Bounds from closed walks for the mass-imbalanced Hubbard model on a chain with four-rings and six sites per cell at n = 1

Spin-½ electrons move on an infinite one-dimensional lattice with sites A, B, C, D, E and F in each cell. Each cell's bonds, with the far end's cell offset in brackets, are of three types:
  α: A–B, A–D, B–F, D–F
  β: A–C, E–F
  γ: C–E(1)
Coordination numbers are 3 for A and F, and 2 for B, C, D and E.

  H = Σ_bonds [−t↑ T↑_ij − t↓ T↓_ij] + Σ_sites U d_i,

with T↑_ij = c†_i↑ c_j↑ + h.c., T↓_ij = c†_i↓ c_j↓ + h.c., n_i = n_i↑ + n_i↓ and d_i = n_i↑ n_i↓. Here t↑ = 1, t↓ = 0.2 and U = 10. There is n = 1 electron per site, with any magnetization, and e is the ground-state energy per site. What do closed walks prove about e and ⟨d⟩?

Bounds are rounded outwards (lower ones down, upper ones up), and quadrature weights so that they add up to 1. Gaps come from the printed bounds, as does the percentage after “at least”, which is rounded down.

The Langer–Mattis bound. The lattice is bipartite, so averaging over particle–hole conjugation makes every ⟨n_iσ⟩ = ½. Then b_iσ = (2n_i,−σ − 1)c_iσ has {b, b†} = 1 and ⟨{c, b†}⟩ = 0, so c and b obey Pauli's principle as two orbitals would. Since d = (c†b + b†c)/4 + n_σ/2, H is quadratic in them apart from U/4 per site, and a level ε of the spin-up hopping matrix gives the block [[ε, 25/12], [25/12, 0]] for spin up and 0.2 times that for spin down, with U shared in the ratio of the hoppings. Filling the negative levels gives
  e ≥ 2.5 − avg √(0.36ε² + 6.25),
where avg is the mean over that matrix's spectrum. Freezing the down spins on either sublattice, with equal probability, puts the up spins in a staggered potential ±5, so
  e ≤ 2.5 − avg √(0.25ε² + 6.25).

At wave number k the levels solve ε⁶ − 7ε⁴ + 9ε² + (4 cos k)ε = 0. Let w count the walks of j steps to each site. Then Σw², averaged over the start, is M_2j = avg ε^2j.
  From A (and likewise F), by j:
    1: 1 on B, C, D. Σw² = 3.
    2: 3 on A; 2 on F; 1 on E(1). Σw² = 14.
    3: 5 on B, D; 4 on C; 2 on E; 1 on F(1). Σw² = 71.
    4: 14 on A; 12 on F; 5 on E(1); 2 on C(−1); 1 on B(1), D(1). Σw² = 371.
    5: 26 on B, D; 19 on C; 14 on E; 7 on F(1); 2 on A(−1), A(1). Σw² = 1966.
    6: 71 on A; 66 on F; 26 on E(1); 16 on C(−1); 9 on B(1), D(1); 2 on B(−1), D(−1), C(1). Σw² = 10503.
  From B (and likewise D), by j:
    1: 1 on A, F. Σw² = 2.
    2: 2 on B, D; 1 on C, E. Σw² = 10.
    3: 5 on A, F; 1 on C(−1), E(1). Σw² = 52.
    4: 10 on B, D; 6 on C, E; 1 on A(−1), F(1). Σw² = 274.
    5: 26 on A, F; 7 on C(−1), E(1); 1 on B(−1), D(−1), B(1), D(1). Σw² = 1454.
    6: 52 on B, D; 33 on C, E; 9 on A(−1), F(1); 2 on F(−1), A(1). Σw² = 7756.
  From C (and likewise E), by j:
    1: 1 on A, E(1). Σw² = 2.
    2: 2 on C; 1 on B, D, F(1). Σw² = 7.
    3: 4 on A; 3 on E(1); 2 on F; 1 on B(1), D(1). Σw² = 31.
    4: 7 on C; 6 on B, D; 5 on F(1); 2 on E, A(1). Σw² = 154.
    5: 19 on A; 14 on F; 12 on E(1); 7 on B(1), D(1); 2 on C(−1), C(1). Σw² = 807.
    6: 33 on B, D; 31 on C; 26 on F(1); 16 on E, A(1); 2 on A(−1), E(2). Σw² = 4335.
So M_2 = (2 × 3 + 2 × 2 + 2 × 2)/6 = 7/3, M_4 = (2 × 14 + 2 × 10 + 2 × 7)/6 = 31/3, M_6 = (2 × 71 + 2 × 52 + 2 × 31)/6 = 154/3, M_8 = (2 × 371 + 2 × 274 + 2 × 154)/6 = 799/3, M_10 = 1409 and M_12 = 22594/3.

In x = ε², the square root has negative even derivatives and positive odd ones. So Gauss's quadrature overestimates its mean, and Radau's, with an extra node at x = 0, underestimates it.
  One Gauss node, at M_2: e ≥ 2.5 − √(0.36 × 7/3 + 6.25) ≥ −0.1628.
  One Radau node, at M_4/M_2 = 31/7 with weight M_2²/M_4 = 49/93: 2.5 − (44/93) × 2.5 − (49/93)√(0.25 × 31/7 + 6.25) gives e ≤ −0.1119.
More nodes are zeros of the orthogonal polynomials P_(j+1) = εP_j − a_j P_(j−1), with a_j = 7/3, 44/21, 351/308, 63/44, 880/1053, 10342/5265. Each sum is of weight × square root, and its bound is certified from unrounded values.
  Gauss, to M_6: 44x² − 245x + 117 = 0 at 0.52753 and 5.04065; 0.59988 × 2.53770 + 0.40012 × 2.83983 ≈ 2.65859, so e ≥ −0.1586.
  Radau, to M_8: x² − 7x + 9 = 0 at 1.69722 and 5.30278; 0.33333 × 2.50000 + 0.33334 × 2.58347 + 0.33333 × 2.75240 ≈ 2.61196, so e ≤ −0.1119.
  Gauss, to M_10: 1053x³ − 8251x² + 14377x − 2340 = 0 at 0.18116, 2.28411 and 5.37044; 0.43430 × 2.51301 + 0.25383 × 2.65938 + 0.31187 × 2.86066 ≈ 2.65858, so e ≥ −0.1586.
  Radau, to M_12: 585x³ − 5733x² + 16031x − 11642 = 0 at 1.13063, 3.24477 and 5.42460; 0.29611 × 2.50000 + 0.27477 × 2.55591 + 0.13998 × 2.65729 + 0.28914 × 2.75792 ≈ 2.61195, so e ≤ −0.1119.
Walks of 16, 24 or 32 steps give −0.1586 ≤ e ≤ −0.1119, in <0.1 s. By Radau's rule the lower formula is at most −0.1585.

Anderson's bound instead spreads one cell of H − μN over equivalent terms of an operator h on the sites A0 B0 C0 D0 F0 E1, numbered from 1, and takes its lowest level over all particle numbers. Sites are named by position, so B1 is site B of cell 1. The best weights, at μ = 5, round to
  h = −0.615(T↓_12 + T↓_14)/2 − 0.185(T↓_25 + T↓_45)/2 − 0.4 T↓_13 − 0.2 T↓_36 − 2.995(T↑_12 + T↑_14)/2 − 1.005(T↑_25 + T↑_45)/2 − 2 T↑_13 − T↑_36 + 20.028 d_1 − 0.028 d_5 + 20(d_2 + d_4)/2 + 20.026 d_3 − 0.026 d_6 − 10.014 n_1 + 0.014 n_5 − 10(n_2 + n_4)/2 − 10.013 n_3 + 0.013 n_6.
With 0, 1, 2, … electrons the lowest levels are about 0.00, −12.38, −21.00, −26.00, −30.753, −30.753, −30.753, −30.753, −30.753, −26.00, −21.00, −12.38, 0.00. The proved minimum gives e ≥ [−30.7530 + 5 × 6]/6 = −0.1255.
Below, U varies, and the best bounds' gap is relative to |upper bound|.
U | Langer–Mattis | cluster | upper bound | gap
2.5 | −0.4230 | −0.3859 | −0.3211 | 20%
5 | −0.2792 | −0.2325 | −0.2030 | 15%
10 | −0.1586 | −0.1255 | −0.1119 | 12%
20 | −0.0828 | −0.0643 | −0.0577 | 11%
40 | −0.0419 | −0.0324 | −0.0290 | 12%
The cluster is better in every row. At large U the two formulas tend to −1.68/|U| and −(7/6)/|U|.

At U = 10, a matrix-product state of bond dimension 100 improves the upper bound to −0.1230, so at least 23% of the gap between the two 32-step bounds lies on the upper side. Thus −0.1255 ≤ e ≤ −0.1230. The lower bound comes from the cluster, as worked above. Since e is concave in U with slope ⟨d⟩, the chord to U = 20 gives ⟨d⟩ ≥ (−0.0643 + 0.1230)/10 ≥ 0.005, and that to U = 5 gives ⟨d⟩ ≤ (−0.1230 + 0.2325)/5 ≤ 0.022. Uncertified, the lower formula's slope is 0.014, and the best trial state has 0.011.